Young-diagram inequalities for the SU(4) ladder with columnar dimerization

For each n ∈ ℤ, the sites aₙ, bₙ, cₙ and dₙ have four states (colours), P swaps two sites, and

H = Σₙ [2 [P(aₙ, cₙ) + P(bₙ, dₙ)] − 3 [P(cₙ, aₙ₊₁) + P(dₙ, bₙ₊₁)] + P(aₙ, bₙ) + P(cₙ, dₙ)].

Bound the ground-state energy per cell, e, in exact rationals.

Bounds and percentage ranges are rounded outwards (lower ends down, upper ends up). The gap and percentages come from the printed bounds.

Averaged over n, let x = ⟨P(aₙ, cₙ) + P(bₙ, dₙ)⟩/2, y = ⟨P(cₙ, aₙ₊₁) + P(dₙ, bₙ₊₁)⟩/2 and z = ⟨P(aₙ, bₙ) + P(cₙ, dₙ)⟩/2, so that e = 4x − 6y + 2z. A block here is two groups of sites, with one coupling inside each and one between them. The sum P(A) of all swaps in a group equals Σ(column − row) over the boxes of its Young diagram, which has at most four rows and is written by row lengths. The swaps across are P(A; B) = P(A ∪ B) − P(A) − P(B), and α⊗β → γ gives the diagrams of A, B and A ∪ B. A block's lowest level, averaged over its images under the lattice's symmetries, is a linear inequality on the means, and a linear program combines these.

Single bonds give x ≥ −1, y ≤ 1 and z ≥ −1, so e ≥ −4 − 6 − 2 = −12. Such blocks of three, four, five or six gain nothing in x, y and z alone.

All two-group blocks of up to six among seven consecutive sites (ordered a₁, b₁, c₁, d₁, a₂, …), with 11 unknowns, stay at −12.

From above, take products of antisymmetrized blocks. A swap is −1 inside one, and between blocks its mean is the chance of equal colours. Periods of 1, 2 and 3 cells were searched.
- Single sites, repeated every two cells: give colour 1 to a₁, d₁, b₂, c₂ and colour 2 to b₁, c₁, a₂, d₂. Then x = 0, y = 1 and z = 0, so e ≤ −6.
- Pairs, repeated every cell: antisymmetrize a₁c₁ in colours {1, 2} and b₁d₁ in colours {3, 4}. Then x = −1, y = 1/2 and z = 0, so e ≤ −7.
- Up to four sites, repeated every cell: antisymmetrize a₁b₁c₁d₁ in a singlet. Then x = −1, y = 1/4 and z = −1, so e ≤ −15/2 = −7.5.

Numerically, weighted clusters of 8 sites certify e ≥ −9.952 (0.8 s for the best cluster tried), and a matrix-product state of bond dimension 32 certifies e ≤ −9.253 (9 s). The gap between the rational bounds −12 and −15/2 is 4.50, about 49% of |e| ≈ 9.253. By the numerical bounds, the rational lower bound's own error is 45 to 62% of that gap.

The matrix-product state has x = −0.8228, y = 0.7269 and z = −0.8007 (uncertified). Its excess over −12, which includes its own error, is the sum of each inequality's slack times its multiplier:

inequality | slack | multiplier | product
x ≥ −1 | 0.1772 | 4 | 0.7088
y ≤ 1 | 0.2731 | 6 | 1.6386
z ≥ −1 | 0.1993 | 2 | 0.3986

These products, from the rounded means, add up to 2.7460.